Zero-point isotope shift between ¹²⁰Sn⁷⁹Br and ¹²⁰Sn⁸¹Br

The ²Π state of ¹²⁰Sn⁷⁹Br, not rotating and with electron spin ignored, is modelled in cm⁻¹ on the whole line by

H = −0.598603 d²/dx² + V, V = 25080y² − 300y³ + 2200y⁴ − 500y⁵, y = 1 − e⁻ˣ < 1.

Here x = 1.3(r − 2.521) for a bond length r in Å, and the reduced mass 47.5931 u gives the kinetic coefficient K = 0.598603. V was fitted to CCSD(T)/def2-TZVPP energies from 2.33 to 2.86 Å (rms error 0.8 cm⁻¹ about its unrounded minimum) and made to keep a single well outside that range; the rounded numbers define H.

For ¹²⁰Sn⁸¹Br (reduced mass 48.3125 u) V is the same and K = 0.58969. With E(K) the lowest eigenvalue, bound Δ = E(0.598603) − E(0.58969), and the rms spread of r in ¹²⁰Sn⁷⁹Br. All claims are about this model, not about experiment.

Bounds, including derived ones and any figure marked "at least", are rounded outwards (lower ones down, upper ones up). Percentages of Δ come from the printed bounds, and ⟨V⟩ is the printed upper bound less the kinetic energy.

Sturm's theorem gives V ≥ 25079(y − 1.3×10⁻⁵)² − 0.011, a Morse curve, so at each K used below

E(K) ≥ 0.999987√(25079K) − K/4 − 0.011.

This is 122.3627 for ¹²⁰Sn⁷⁹Br and 121.4493 for ¹²⁰Sn⁸¹Br. The state exp(−px − be⁻ˣ) has kinetic energy Kp/2. For ¹²⁰Sn⁷⁹Br, p = 204.29 and b = 204.8 give 61.1443034 and ⟨V⟩ ≈ 61.2709310, so E ≤ 122.4152344, with energy variance 0.01590. For ¹²⁰Sn⁸¹Br, p = 205.89 and b = 206.4 give 60.7056371 and ⟨V⟩ ≈ 60.7956515, so E ≤ 121.5012886, with energy variance 0.01540. From V ≥ 25000y², the next levels are at least 365.6 and 362.9. Temple's inequality subtracts 0.01590/243.18 and 0.01540/241.40, leaving the lower bounds 122.4151689 and 121.5012247.

Subtracting gives 0.86 ≤ Δ ≤ 0.97 with the Morse bound. But H is linear in K, so E(K) is concave, and the slope Δ/0.008913 lies between those of chords reaching a distance h further out on either side, to fictitious masses. Errors in E are then multiplied by 0.008913/h, while curvature costs more as h grows. With h = 0.02, the Morse formula gives E(0.618603) ≥ 124.3877 and E(0.56969) ≥ 119.3743, so

(124.3877 − 122.4152344)/0.02 ≤ Δ/0.008913 ≤ (121.5012886 − 119.3743)/0.02, or 0.879 ≤ Δ ≤ 0.948.

The table repeats this with three grades of bound on E, each also calculated at the fictitious masses. The last multiplies the trial state by a sextic in y (5 ms per mass), which gives [122.4152155, 122.4152156] and [121.5012691, 121.5012692] for the two real ones.

Δ from | Morse | Temple | Temple, 7 functions
subtraction | [0.86, 0.97] | [0.91388, 0.91401] | [0.9139463, 0.9139465]
h = 0.3 | [0.81, 1.08] | [0.81, 1.08] | [0.81, 1.08]
h = 0.09 | [0.872, 0.960] | [0.878, 0.956] | [0.878, 0.956]
h = 0.02 | [0.879, 0.948] | [0.903, 0.926] | [0.903, 0.926]
h = 0.006 | [0.82, 1.00] | [0.908, 0.920] | [0.908, 0.920]
h = 0.001 | [0.44, 1.39] | [0.9095, 0.9184] | [0.9101, 0.9178]

With the Morse bound, chords at h = 0.02 narrow the width from 12% of Δ to 7.5%. With Temple's, subtraction (0.014% of Δ) beats the best chords (0.97%, at h = 0.001). With 7 functions, subtraction (2.2×10⁻⁵% of Δ) beats the best chords (0.84%, at h = 0.001). The table's best ends give 0.9139463 ≤ Δ ≤ 0.9139465 cm⁻¹. The harmonic rule √25080·(√0.598603 − √0.58969) = 0.915617 is too high by at least 0.0016; less the Morse term 0.008913/4 it is 0.913389, too low by at least 0.00055.

The slope dE/dK is ⟨−d²/dx²⟩. Chords to K = 0.598603 ± 0.0006, with 11 functions, put it between 102.131 and 102.183, so Heisenberg's inequality gives Var x ≥ 1/(4·102.183). In the other direction, the sum rule Σₙ(Eₙ − E₀)|x₀ₙ|² = 0.598603 gives Var x ≤ 0.598603/(E₁ − E₀). From V ≥ 25000y², E₂ ≥ 607, and Lehmann's method with 10 functions proves E₁ − E₀ ≥ 243.992. Dividing by the scale 1.3 Å⁻¹, the rms spread of r in ¹²⁰Sn⁷⁹Br lies in [3.8048, 3.8102] pm. A grid solution has 3.8077 pm, with 0.25% of the sum rule beyond n = 1 (both uncertified). The harmonic value 3.80185 pm is too low by at least 0.0029 pm.

Gaps and ratios use the printed bounds unless stated. Intermediate decimals and uncertified values are each rounded from full precision.